Free energy of a spin-1 Heisenberg cluster of seven sites

Quantum spins a, b, c, d, e, f, g of size 1 have H = ΣJ S·S′ = −(a·d + b·d + c·d + c·g) + a·e + b·e + c·e + e·f. With ħ and Boltzmann's constant 1, bound F = −T ln Z at T = 2.

Bounds are rounded outwards (lower ones down, upper ones up), and the gaps between them come from the printed numbers.

There are 3⁷ = 2187 states. With X = S(S + 1) = 2, the means mₙ of Hⁿ over them are m₁ = 0, m₂ = ΣJ²XX′/3 = (4×2² + 4×2²)/3 = 32/3 and, with no triangles, m₃ = −ΣJ³XX′/6 = −(−4×2² + 4×2²)/6 = 0. Exact integer traces give the next ones as 3040/9, 80/9, 436208/27, 42112/27.

Adding angular momenta, −d·(a + b + c) ≥ −3, e·(a + b + c + f) ≥ −5 and −c·g ≥ −1, so H ≥ −9. Likewise −d·(a + b + c) ≤ 4, e·(a + b + c + f) ≤ 4 and −c·g ≤ 2, so H ≤ 10.

Z/2187 is the mean over the spectrum of φ(x) = exp(−(1/2)x), whose derivatives alternate in sign. A Gauss, Radau or Lobatto rule replaces the spectrum by a few weighted nodes with the same first K moments. It fixes none, one or both of those two ends as nodes, and the others are the roots of an orthogonal polynomial. By Hermite's remainder it overestimates Z if it has a node at −9, and otherwise underestimates it.
K = 2: Radau gives (32/275) φ(−9) + (243/275) φ(32/27) ≈ 10.47 + 0.49, so F ≥ −20.170.
   Radau gives (75/83) φ(−16/15) + (8/83) φ(10) ≈ 1.540 + 0.001, so F ≤ −16.245.
K = 3: Lobatto gives 0.06921 φ(−9) + 0.8803 φ(16/119) + 0.05045 φ(10) ≈ 6.230 + 0.823 + 0.0003, so F ≥ −19.288.
   Gauss, from the roots of 3x² − 32, gives 0.5000 φ(−4√6/3) + 0.5000 φ(4√6/3) ≈ 2.560 + 0.098, so F ≤ −17.335.
K = 4: Radau, from the roots of 633x² − 1701x − 4736, gives 0.032597 φ(−9) + 0.6488 φ(−1.704) + 0.3186 φ(4.391) ≈ 2.934 + 1.521 + 0.035, so F ≥ −18.385.
   Radau, from the roots of 402x² + 945x − 3280, gives 0.33819 φ(−4.2642) + 0.64007 φ(1.9134) + 0.021738 φ(10) ≈ 2.8518 + 0.2459 + 0.0001, so F ≤ −17.641.
K = 5: Lobatto, from the roots of 124662x² − 49245x − 971120, gives 0.02261 φ(−9) + 0.50300 φ(−2.6005) + 0.4615 φ(2.996) + 0.01293 φ(10) ≈ 2.035 + 1.846 + 0.103 + 9×10⁻⁵, so F ≥ −18.146.
   Gauss, from the roots of 378x³ − 15x² − 11970x + 160, gives 0.1696 φ(−5.614) + 0.6632 φ(0.01337) + 0.1672 φ(5.641) ≈ 2.809 + 0.659 + 0.010, so F ≤ −17.873.
K = 6: Radau, from the roots of x³ − 3.876x² − 21.36x + 29.13, gives 0.01487 φ(−9) + 0.3134 φ(−3.789) + 0.5727 φ(1.187) + 0.09903 φ(6.479) ≈ 1.339 + 2.084 + 0.316 + 0.004, so F ≥ −18.021.
   Radau, from the roots of x³ + 3.163053x² − 24.13785x − 25.70849, gives 0.108956 φ(−6.33335) + 0.5952 φ(−0.9784) + 0.2882 φ(4.149) + 0.007654 φ(10) ≈ 2.585 + 0.971 + 0.036 + 5×10⁻⁵, so F ≤ −17.938.

Twenty traces took 4 s. Gaps are relative to −T ln 2187 − F, which is 2.60 at the last row's midpoint, and K = 11 is skipped.
K | F ≥ | F ≤ | gap
6 | −18.021 | −17.938 | 3.2%
7 | −17.993 | −17.969 | 0.92%
8 | −17.9827 | −17.9769 | 0.22%
9 | −17.9808 | −17.9794 | 0.054%
10 | −17.98013 | −17.97986 | 0.010%
12 | −17.9800084 | −17.9799995 | 0.00034%
13 | −17.9800054 | −17.9800039 | 5.8×10⁻⁵%
For the lower bound at K = 6, the bond-by-bond floor −12 gives −18.107, and the floor −8.88 from a certified diagonalization gives −18.018.

The susceptibility has χT = tr M²e^(−H/T)/Z, with M = ΣSᶻ. The same rules bound that trace, on the spectrum weighted by M², and it is divided by the opposite bound on Z. The mean of M² over all states is ΣX/3 = 14/3, that of M²H is (2/9)ΣJXX′ = 0, and higher powers of H give 160/3, −608/27, 49664/27, −435200/243. With K = 12:
T | F ≥ | F ≤ | χT ≥ | χT ≤
8 | −62.189 | −62.188 | 4.701 | 4.702
4 | −32.091 | −32.090 | 4.835 | 4.836
2 | −17.981 | −17.979 | 5.463 | 5.464
1 | −12.248 | −12.244 | 7.14 | 7.19
1/2 | −10.28 | −10.18 | 7.76 | 10.32